The one-dimensional soft-Coulomb model of [H–He–H]²⁺

Two electrons on a continuous line repel by w(r) = 1/√(r² + 1), in atomic units. Fixed nuclei of charges 1, 2 and 1 at x = −1.75, −0.25 and 1.75 attract each with v(x) = −1/√((x + 1.75)² + 1) − 2/√((x + 0.25)² + 1) − 1/√((x − 1.75)² + 1). E is the lowest singlet, and E′ the second singlet. Nuclear repulsion is not included.

Bounds, including those on v and orbital energies, are rounded outwards (lower ones down, upper ones up). Gaps come from the printed numbers.

Cutting the line at ±9 with Neumann conditions can only lower E, and v ≥ −0.457 outside. With one or two electrons out there, their repulsion dropped and the rest bounded as below, the energy is at least −2.561 − 0.457 = −3.018 or −2 × 0.457 = −0.914. So a lower bound for |x| < 9 holds on the whole line, up to −3.018.

At the nuclei, v(−1.75) = −1 − 2/√3.25 − 1/√13.25 = −2.384, v(−0.25) = −1/√3.25 − 2 − 1/√5 = −3.002 and v(1.75) = −1/√13.25 − 2/√5 − 1 = −2.169. Inside the cuts, orbitals 1 to 5 have energies of at least −2.561, −1.908, −1.431, −1.002, −0.741. Dropping w gives E ≥ −2 × 2.561 = −5.122.

A preliminary trial state gives E ≤ −4.4. Bazley's inequality w ≥ P[P(w + c)⁻¹P]⁻¹P − c holds for any projection P and shift c > 0. If P keeps the orbital products with energy under the cutoff −4.4 + c, all others stay at or above −4.4, and a finite matrix gives the bound. For the orbitals (1,1) alone, ⟨w⟩ ≈ 0.744 would become 1/0.7080 − 0.7 ≈ 0.712 at c = 0.7. The cutoff −3.7 keeps (1,1), (1,2), (1,3) and (2,2), where 1/(w + 0.7) ≈ [[0.708, −0.010, −0.070, −0.064], [−0.010, 0.737, 0.028, 0.016], [−0.070, 0.028, 0.848, 0.092], [−0.064, 0.016, 0.092, 0.825]]. From unrounded entries and orbital energies, H becomes [[−4.3885, 0.0132, 0.1064, 0.0987], [0.0132, −3.8086, −0.0420, −0.0198], [0.1064, −0.0420, −3.4882, −0.1258], [0.0987, −0.0198, −0.1258, −3.2806]], which gives −4.413. The best trial state's main configurations in the first eight orbitals have these uncertified weights.
orbitals | energy | in that matrix's lowest state | in the best trial state
(1,1) | −2 × 2.561 = −5.122 | 0.9721 | 0.9681
(1,3) | −2.561 − 1.431 = −3.992 | 0.0166 | 0.0179
(2,2) | −2 × 1.908 = −3.816 | 0.0102 | 0.0110
(1,2) | −2.561 − 1.908 = −4.469 | 0.0011 | 0.0013
(2,4) | −1.908 − 1.002 = −2.910 | left out | 0.0004
(1,5) | −2.561 − 0.741 = −3.302 | left out | 0.0003
(3,3) | −2 × 1.431 = −2.862 | left out | 0.0002
all others | – | under 0.0005 | 0.0008

Rayleigh–Ritz with walls at ±9 gives upper bounds, and gaps are relative to w's effect, 0.712.
c | cutoff | Neumann states | lower | upper | gap | time
0.7 | −3.7 | 4 | −4.4130 | −4.4063 | 0.94% | 40 ms
1.5 | −2.9 | 11 | −4.4106 | −4.4082 | 0.34% | 40 ms
3 | −1.4 | 35 | −4.40996 | −4.40948 | 0.067% | 50 ms
5 | 0.6 | 92 | −4.40986 | −4.40974 | 0.017% | 60 ms
10 | 5.6 | 230 | −4.4098289 | −4.4098218 | 0.0010% | 0.11 s
So −4.4098289 ≤ E ≤ −4.4098218. Removing one electron leaves [H–He–H]³⁺ in [−2.56026, −2.56025], costing 1.8495618 to 1.8495789.

The same method encloses the other state.
state | bound without w (inside the cuts) | main orbitals and weight | lower | upper | minus E
second singlet | −4.469 | (1,2), 93% | −3.8245473 | −3.8245426 | [0.5852745, 0.5852863]

Moving the three nuclei gives:
spacings | nuclear repulsion | that plus E | E′ − E
0.5, 1 | 2w(0.5) + 2w(1) + w(1.5) = 3.7578 | [−1.47631, −1.47629] | [0.92726, 0.92728]
1, 1.5 | 2w(1) + 2w(1.5) + w(2.5) = 2.8950 | [−1.91834, −1.91833] | [0.73812, 0.73815]
1.5, 2 | 2w(1.5) + 2w(2) + w(3.5) = 2.27854871 | [−2.1312802, −2.1312730] | [0.5852745, 0.5852863]
2, 2.5 | 2w(2) + 2w(2.5) + w(4.5) = 1.8541 | [−2.20875, −2.20874] | [0.47185, 0.47188]
3, 3.5 | 2w(3) + 2w(3.5) + w(6.5) = 1.3340 | [−2.21504, −2.21503] | [0.32072, 0.32074]
The total falls at each step outwards.